Choosing N-representability conditions beyond P, Q and G: 6 electrons in 7 orbitals of MnN(CN)₃⁻

MnN(CN)₃⁻, tetrahedral at the metal. Bond lengths in Å: Mn–N2 1.60. We keep 6 electrons in 7 localized RHF/6-31G orbitals, and freeze the other 66. Filled in the mean field: 1 = σ(Mn–N2), 2 = d(Mn), 3 = π(Mn–N2). Empty: 4 = pz(N2), 5 = π*(Mn–N2), 6 = σ*(Mn–N2), 7 = sd(Mn).

H = Σ h_pq E_pq + ½ Σ (pq|rs)(E_pq E_rs − δ_qr E_ps), where E_pq = a_p†a_q + b_p†b_q, and a and b annihilate up and down electrons. Our bounds are for this finite model, defined by these rounded integrals, with h_pq = h_qp, (pq|rs) = (qp|rs) = (rs|pq) and all others zero. Repulsion integrals under 6 were replaced by their mean field. All energies are in millihartree.
h11 = −3381, h22 = −2982, h33 = −2709, h44 = −2741, h55 = −2765, h66 = −2350, h77 = −1638, h12 = −37, h13 = 14, h15 = 22, h16 = 10, h17 = 130, h23 = −61, h25 = −24, h35 = −103, h36 = 18, h56 = 33, h57 = 3, h67 = 709
(11|11) = 729, (11|22) = 458, (11|33) = 562, (11|44) = 593, (11|55) = 473, (11|66) = 479, (11|77) = 334, (22|22) = 871, (22|33) = 350, (22|44) = 349, (22|55) = 721, (22|66) = 592, (22|77) = 434, (33|33) = 575, (33|44) = 562, (33|55) = 390, (33|66) = 374, (33|77) = 286, (44|44) = 677, (44|55) = 385, (44|66) = 389, (44|77) = 287, (55|55) = 701, (55|66) = 554, (55|77) = 409, (66|66) = 515, (66|77) = 369, (77|77) = 327
(12|12) = 7, (13|13) = 49, (14|14) = 41, (15|15) = 9, (16|16) = 114, (17|17) = 20, (25|25) = 26, (26|26) = 20, (27|27) = 11, (34|34) = 27, (35|35) = 83, (36|36) = 11, (37|37) = 8, (45|45) = 7, (46|46) = 13, (56|56) = 18, (57|57) = 13, (67|67) = 72
(11|12) = 9, (11|16) = −99, (11|23) = 13, (11|25) = 9, (11|35) = −40, (11|56) = −7, (11|67) = −94, (22|13) = −10, (22|15) = −11, (22|16) = 138, (22|17) = −77, (22|23) = −12, (22|35) = 136, (22|36) = −9, (22|56) = −8, (22|67) = −181, (33|13) = 6, (33|16) = −96, (33|17) = 16, (33|23) = 9, (33|35) = −86, (33|67) = −54, (44|12) = 6, (44|16) = −115, (44|17) = 17, (44|23) = 8, (44|35) = −89, (44|67) = −58, (55|16) = 98, (55|17) = −63, (55|23) = −8, (55|26) = 12, (55|27) = −7, (55|35) = 108, (55|36) = −6, (55|67) = −159, (66|16) = 58, (66|17) = −51, (66|25) = 8, (66|35) = 59, (66|67) = −135, (77|16) = 48, (77|17) = −27, (77|35) = 46, (77|67) = −68
(12|13) = 7, (12|26) = 10, (13|15) = −6, (13|36) = −14, (13|37) = 8, (13|56) = 12, (14|46) = −19, (15|36) = 8, (15|56) = 6, (16|17) = −36, (16|23) = −6, (16|35) = 79, (16|67) = −44, (17|35) = −29, (17|67) = 30, (23|25) = 9, (23|35) = −6, (26|27) = −11, (34|45) = −10, (35|67) = −36, (56|57) = −6

How cheaply can we bound the energy E of the lowest singlet to within 5? The variational 2-RDM (two-electron reduced density matrix) lower bound, or bootstrap, is a semidefinite program. Its unknowns are the one- and two-body moments (expectation values), and it minimizes ⟨H⟩ under conditions that the true state meets. The moments that it finds, the minimizer, need not be those of any state. They can be taken real, and averaged over spin rotations and the changes of orbitals' signs that leave H unchanged. We start with the sum rules ⟨N⟩ = 6, ⟨E_pq N⟩ = 6⟨E_pq⟩ and ⟨S²⟩ = 0, and with ⟨O†O⟩ ≥ 0 for every O that removes two electrons (the P condition), adds two (Q) or moves one (G). At each step we try further conditions, going on to larger ones, up to a limit, if none gains much. We shortlist them by their results, and from that list keep the cheapest that meets the target, or else the cheapest that gains at least three quarters as much as the best.

For orbital 1, say, α1 = a1†a1, β1 = b1†b1, α1′ = 1 − α1, n1 = E11, m1 = 2 − n1, q1 = n1 − 1, S1 is its spin, and s1 projects on single occupation. A configuration lists the number of electrons in each orbital. The upper bound comes from a truncated configuration-interaction (CI) trial state, here multireference CISD (up to two electrons moved from 2111100 or 2121000), at −10696.76. Its main configurations, with their weights rounded down, are 2111100 41.9%, 2121000 41.1%, 2211000 6.7%, 1121010 3.8%, 2201100 1.3%, 1121001 1.2%. We build several such states with the help of full CI, which is affordable here, and pick one with a small error. Full CI also guides the search, by showing how much is left to gain. Numbers are computed in floating point unless they are called proved. Proved bounds are rounded outwards. Unproved energies and gains can be off by 1 in their last digit, as we round them so that they add up. Working uses the printed numbers, an expectation value given without working uses the unrounded moments, and a 0 may be a small number rounded.

Step 1. P, Q and G give −10718.22, which leaves a gap of 21.46. We show a few of the moments, rounded, in units of 10⁻³. We mostly pick ones that differ a lot from the trial state's, or that a test below depends on.
moment | meaning | trial state | minimizer
s2 | d(Mn) singly occupied | 907 | 913
m1q2 | holes in σ(Mn–N2) times excess electrons in d(Mn) | 3 | −18
m1q4 | holes in σ(Mn–N2) times excess electrons in pz(N2) | 0 | 14
S2·S4 | spin correlation of d(Mn) and pz(N2) | −602 | −631
S3·S4 | spin correlation of π(Mn–N2) and pz(N2) | 50 | 75
E52m2 | an electron from d(Mn) to π*(Mn–N2), times holes in d(Mn) | −54 | −37
E61E53 | electrons from σ(Mn–N2) to σ*(Mn–N2) and from π(Mn–N2) to π*(Mn–N2) | −85 | −149
Against the trial state, the minimizer changes the terms of H that move no electrons by +13.2. Among the others, it saves most on moving two electrons from σ(Mn–N2) and π(Mn–N2) to π*(Mn–N2) and σ*(Mn–N2) (−9.6), then a pair from σ(Mn–N2) to σ*(Mn–N2) (−7.5), then an electron from σ*(Mn–N2) to sd(Mn) (−5.6).

To find the numbered tests, we scan thousands of simple inequalities at the minimizer, and pick a few that it breaks, favouring short ones with a large estimated gain.

(1) An orbital that is empty or doubly occupied acts as a spin ½ (Anderson's pseudospin), which adding a pair flips. W = ¼[(n1 − 1)(n2 − 1) + (E12² + E21²)] is a product of the pseudospins of σ(Mn–N2) and d(Mn). It is ¼ or −¾ if neither is singly occupied, and otherwise 0. So W ≤ ¼(1 − s2).
⟨¼(1 − s2) − W⟩ = ⟨¼ − ¼ q2 − ¼ s2 + ¼ m1q2 − ½ E21²⟩ = 250 − ¼(77) − ¼(913) + ¼(−18) − ½(2) = −3, which is impossible. The trial state gives 4.8. Mixing in 3/7.8 ≈ 38% of the trial state would repair it, so alone it can close at most that much of the gap.

Erdahl's T2 condition is ⟨O†O + OO†⟩ ≥ 0 for any sum O of products of a creator followed by two annihilators. The three-body terms cancel.
(2) This tests the amplitude for moving an electron from d(Mn) to π*(Mn–N2) with the T2 operators u = b2†a2a4, v = b2†a4a5 and w = b5†a2a4, writing (u,v) for ⟨u†v + vu†⟩.
(u,u) = ⟨α2β2′α4 + α2′β2α4′⟩ = ⟨β2 − α2β2 + α2α4 − β2α4⟩ = 538 − 82 + 54 − 475 = 35
(v,v) = ⟨β2′α4α5 + β2α4′α5′⟩ = ⟨β2 − β2α4 − β2α5 + α4α5⟩ = 538 − 475 − 85 + 61 = 39
(w,w) = ⟨α2α4β5′ + α2′α4′β5⟩ = ⟨β5 + α2α4 − α2β5 − α4β5⟩ = 244 + 54 − 85 − 182 = 31
(u,v) = ⟨a5†a2β2 − a5†a2α4⟩ = −1 − 45 = −46
(u,w) = ⟨b5†b2 − b5†b2α2 − b5†b2α4⟩ = −20 − (−1) − (−65) = 46
(v,w) = ⟨a5†b5†b2a2⟩ = −3
For O = 2u + v − w, (O,O) = 4(35) + 39 + 31 + 4(−46) − 4(46) − 2(−3) = −152, which is impossible. The trial state gives 54. So alone it can close at most 152/206 ≈ 74% of the gap.

(3) X = α4 + β4 − β1′ takes integer values, so X(X − 1) ≥ 0.
⟨½X(X − 1)⟩ = ⟨β1′ − β1′α4 − β1′β4 + α4β4⟩ = 53 − 36 − 24 + 1 = −6, which is impossible. The trial state gives 0.

Braces limit O to some orbitals. Three sets in braces give the orbitals for each of O's three factors. Doublet or quartet limits O to that spin. We can ask that a few orbitals have a positive reduced density matrix, with only the electron numbers and spins that the other orbitals can complete. Its higher moments are new unknowns, shared with any other condition on those orbitals.
A condition's cost is its number of Lagrange multipliers: one for an equation or inequality, and r(r + 1)/2 for each spin block with r rows, which makes 3724 for P, Q and G. Its least eigenvalue is that of its matrix at the current minimizer, in the moments' units, with a row for each distinct product of operators. Its gain is the rise in the bound when we add it and solve again. A density matrix has a row for each allowed state. Higher moments are chosen to make the least eigenvalue as large as possible, even where kept conditions share them.
To search for good orbitals for a type of condition, we estimate the gains of many choices, solve with up to three of the most promising, and list the best. Other candidates may just take the orbitals of a numbered test. In all we solve with 16 conditions, and list 10.
condition | cost | least eigenvalue | gain
(3) alone | 1 | – | 0.15
(1) alone | 1 | – | 0.07
(2) alone | 1 | – | 0.99
density matrix of {1,2} | 15 | −1.8 | 0.14
density matrix of {2,3,5} | 105 | −4.1 | 3.29
doublet T2 on {2,3,5}†{4}{2,3,5} | 171 | −51 | 2.62
(2) for every choice of orbitals | 210 | – | 0.99
quartet T2 on {2,3,4,6}†{2,4,5}{3,4,5} | 300 | −35 | 2.52
quartet T2 on {2,3,4,5} | 300 | −41 | 3.31
density matrices of {2,3,4}, {2,3,5} and {2,4,5} | 315 | −4.1 | 3.56
We keep the density matrix of {2,3,5}, and the gap falls to 18.17.

Step 2.
moment | meaning | trial state | minimizer
q4 | excess electrons in pz(N2) | 0 | −19
s2 | d(Mn) singly occupied | 907 | 895
s4 | pz(N2) singly occupied | 1000 | 976
S2·S3 | spin correlation of d(Mn) and π(Mn–N2) | −171 | −180
E61E53 | electrons from σ(Mn–N2) to σ*(Mn–N2) and from π(Mn–N2) to π*(Mn–N2) | −85 | −152

(4) This tests the spins and occupations of d(Mn), π(Mn–N2) and pz(N2) with the T2 operators u = b2†a2a4, v = b3†a3a4 and w = b1†a1a4.
(u,u) = ⟨α2β2′α4 + α2′β2α4′⟩ = ⟨β2 − α2β2 + α2α4 − β2α4⟩ = 545 − 97 + 66 − 466 = 48
(v,v) = ⟨α3β3′α4 + α3′β3α4′⟩ = ⟨α3′ − α3′β3′ − α3′α4 + β3′α4⟩ = 282 − 27 − 118 + 159 = 296
(w,w) = ⟨α1β1′α4 + α1′β1α4′⟩ = ⟨α1′ − α1′β1′ − α1′α4 + β1′α4⟩ = 53 − 18 − 24 + 36 = 47
(u,v) = ⟨−a2†b3†b2a3⟩ = −120
(u,w) = ⟨−a1†b2†b1a2⟩ = −11
(v,w) = ⟨−a1†b3†b1a3⟩ = −4
For O = 10u + 4v + 3w, (O,O) = 100(48) + 16(296) + 9(47) + 80(−120) + 60(−11) + 24(−4) = −397, which is impossible. The trial state gives 181. So alone it can close at most 397/578 ≈ 69% of the gap.

T1 is like T2, but for products of three annihilators. T2′ extends T2 by letting each of its two squares add its own single annihilators, on any of the same orbitals, to O.
We solve with 24 conditions, and list 11.
condition | cost | least eigenvalue | gain
(4) alone | 1 | – | 0.19
doublet T2 on {2}†{1,2,6}{1,6,7} | 105 | −12 | 0.84
density matrix of {1,2,6} | 105 | −0.85 | 1.20
quartet T2 on {2,3,4,5} | 300 | −13 | 0.32
quartet T2 on {2,4,5,6} | 300 | −8.0 | 0.37
density matrices of {2,3,4}, {2,3,5} and {2,4,5} | 315 | −1.1 | 0.27
density matrices of {1,2,5}, {1,2,6} and {1,4,6} | 315 | −0.85 | 1.95
doublet T2 on {2,3}†{1,3,6}{1,5,6,7} | 820 | −15 | 1.34
T1 on {1,2,4,6,7} | 875 | −15 | 3.01
density matrix of {1,2,5,6} | 902 | −0.33 | 2.82
T2′ on {1,3,6,7}†{2,6}{1,2,6} | 981 | −12 | 1.19
The last addition has cut the gain of quartet T2 on {2,3,4,5} from 3.31 to 0.32. We keep T1 on {1,2,4,6,7}, and the gap falls to 15.16.

Step 3.
moment | meaning | trial state | minimizer
n6 | electrons in σ*(Mn–N2) | 68 | 93
q2 | excess electrons in d(Mn) | 77 | 86
s4 | pz(N2) singly occupied | 1000 | 982
m1q2 | holes in σ(Mn–N2) times excess electrons in d(Mn) | 3 | −21
E61E53 | electrons from σ(Mn–N2) to σ*(Mn–N2) and from π(Mn–N2) to π*(Mn–N2) | −85 | −138

(5) This tests the amplitude for moving an electron from d(Mn) to π*(Mn–N2) with the T2′ operators u = b1†a2b2, v = b1†a2b5, w = b1†b2a5 and x = β2′a2.
(u,u) = ⟨β1′α2β2 + β1α2′β2′⟩ = ⟨1 − β1′ − α2 − β2 + β1′α2 + β1′β2 + α2β2⟩ = 0
(v,v) = ⟨β1′α2β5 + β1α2′β5′⟩ = ⟨1 − β1′ − α2 − β5 + β1′α2 + β1′β5 + α2β5⟩ = 278
(w,w) = ⟨β1′β2α5 + β1β2′α5′⟩ = ⟨1 − β1′ − β2 − α5 + β1′β2 + β1′α5 + β2α5⟩ = 292
(x,x) = ⟨α2β2′ + α2′β2′⟩ = ⟨1 − β2⟩ = 457
(u,v) = ⟨−b5†b2 + b5†b2β1′ + b5†b2α2⟩ = 23
(u,w) = ⟨a5†a2 − a5†a2β1′ − a5†a2β2⟩ = −23
(u,x) = ⟨−b2†b1α2⟩ = −21
(v,w) = ⟨−a2†b5†b2a5⟩ = 69
(v,x) = ⟨−b5†b1 + b5†b1β2⟩ = 10
(w,x) = ⟨a5†b2†b1a2⟩ = −3
For O = 18u − 2v + 2w + x, (O,O) = 324(0) + 4(278) + 4(292) + 457 − 72(23) + 72(−23) + 36(−21) − 8(69) − 4(10) + 4(−3) = −1935, which is impossible. The trial state gives 923. So alone it can close at most 1935/2858 ≈ 68% of the gap.

We solve with 21 conditions, and list 9.
condition | cost | least eigenvalue | gain
(5) alone | 1 | – | 0.23
quartet T2 on {2,3,4,5} | 300 | −11 | 0.28
density matrices of {1,2,3}, {1,2,5}, {1,2,6} and {2,3,4} | 420 | −1.1 | 0.85
density matrix of {1,2,5,6} | 902 | −0.26 | 1.56
quartet T2 on {1,2,3,4,5,6,7}†{2,4,5}{3,4,5} | 903 | −12 | 0.45
doublet T2 on {1,2,3,4,6}†{2,3,5}{2,3,5} | 1035 | −12 | 0.94
quartet T2 on {1,2,3,5,6} | 1275 | −9.3 | 0.85
T2′ on {1,2,3,5}†{2,3,5}{2,4,5} | 2511 | −25 | 0.98
T1 on {1,2,3,5,6,7} | 2695 | −15 | 3.47
We keep T1 on {1,2,3,5,6,7}, and the gap falls to 11.69.

Step 4. The unit is now 10⁻⁴.
moment | meaning | trial state | minimizer
n6 | electrons in σ*(Mn–N2) | 678 | 911
q4 | excess electrons in pz(N2) | 0 | −165
s4 | pz(N2) singly occupied | 10000 | 9753
E76 | an electron from σ*(Mn–N2) to sd(Mn) | −338 | −483
E61E53 | electrons from σ(Mn–N2) to σ*(Mn–N2) and from π(Mn–N2) to π*(Mn–N2) | −849 | −1373
Against the trial state, the minimizer changes the terms of H that move no electrons by +9.9. Among the others, it saves most on moving two electrons from σ(Mn–N2) and π(Mn–N2) to π*(Mn–N2) and σ*(Mn–N2) (−8.1), then an electron from σ*(Mn–N2) to sd(Mn) (−6.4), then a pair from σ(Mn–N2) to σ*(Mn–N2) (−3.3).

Occupation probabilities are only the diagonal of a density matrix: each pattern of up and down electrons on the orbitals gets a nonnegative probability.
We solve with 24 conditions, and list 12. From a long list like this one we also drop some at random, but never the best of all.
condition | cost | least eigenvalue | gain
occupation probabilities of {2,3,4} | 36 | 2.4 | 0.00
quartet T2 on {1,2,3,4,5,6}†{2,4,5}{3,4,5} | 666 | −42 | 0.07
density matrix of {1,2,5,6} | 902 | −0.27 | 0.16
density matrix of {1,2,3,5} | 902 | −1.2 | 1.20
quartet T2 on {1,2,3,4,5} | 1275 | −84 | 0.26
density matrices of {1,2,3,5} and {2,3,5,6} | 1804 | −1.3 | 1.53
T1 on {1,2,3,4,5,6} | 2695 | −85 | 0.43
T2′ on {2,3,5,6} | 2928 | −32 | 0.46
quartet T2 on {1,2,3,4,5,6,7}†{1,3,4,5,6}{2,3,4,5,6} | 5565 | −105 | 0.63
all of T1 | 6958 | −96 | 0.69
quartet T2 | 10878 | −110 | 0.82
T2′ on {1,2,3,5,6,7}†{1,2,3,5,6}{1,2,3,5,6} | 15033 | −116 | 4.21
We keep T2′ on {1,2,3,5,6,7}†{1,2,3,5,6}{1,2,3,5,6}, and the gap falls to 7.48.

Step 5.
moment | meaning | trial state | minimizer
n6 | electrons in σ*(Mn–N2) | 678 | 827
q4 | excess electrons in pz(N2) | 0 | −117
s4 | pz(N2) singly occupied | 10000 | 9862
E61 | an electron from σ(Mn–N2) to σ*(Mn–N2) | 1835 | 1772
E61E53 | electrons from σ(Mn–N2) to σ*(Mn–N2) and from π(Mn–N2) to π*(Mn–N2) | −849 | −1134

We solve with 10 conditions, and list 7.
condition | cost | least eigenvalue | gain
occupation probabilities of {2,3,4} | 36 | 0.34 | 0.00
density matrix of {2,3,4,5} | 902 | −1.1 | 0.11
density matrices of {1,2,3,4} and {2,3,4,5} | 1804 | −1.1 | 0.17
all of T1 | 6958 | −31 | 0.25
quartet T2 | 10878 | −6.7 | 0.00
doublet T2 on {1,2,3,4,5,6,7}†{1,3,4,5}{1,2,3,4,5} | 14196 | −46 | 0.02
doublet T2 on {1,2,3,4,5,6,7}†{1,3,6,7}{1,2,3,4,5,6,7} | 39340 | −14 | 1.31
We keep doublet T2 on {1,2,3,4,5,6,7}†{1,3,6,7}{1,2,3,4,5,6,7}, and the gap falls to 6.17.

We stop here, as the conditions have grown too costly.

These five additions cost 58048, and fall short of the target. Leaving out each addition in turn would lose 0.00, 0.07, 0.11, 1.60 and 1.31. For comparison, P, Q and G would leave 11.23 with all of T1 at a cost of 6958, or 5.56 with all of T2′ at a cost of 74781.

For the conditions that we kept, the Lagrange multipliers write H as a constant plus terms with nonnegative expectation values (a sum-of-squares certificate, too long to print). Rounding them and the trial state, checking in exact arithmetic and rounding the result outwards proves −10702.93 ≤ E ≤ −10696.75.
Evaluating the certificate in the trial state shows where the remaining gap is, rounded so as to add up: 0.24 in P, 0.21 in Q, 0.39 in G, 0.17 in T1 on {1,2,4,6,7}, 0.14 in T1 on {1,2,3,5,6,7}, 0.80 in T2′ on {1,2,3,5,6,7}†{1,2,3,5,6}{1,2,3,5,6} and 4.22 in doublet T2 on {1,2,3,4,5,6,7}†{1,3,6,7}{1,2,3,4,5,6,7}. The other condition has under 0.01. Full CI gives −10699.17, so 2.41 of the gap is the trial state's own error.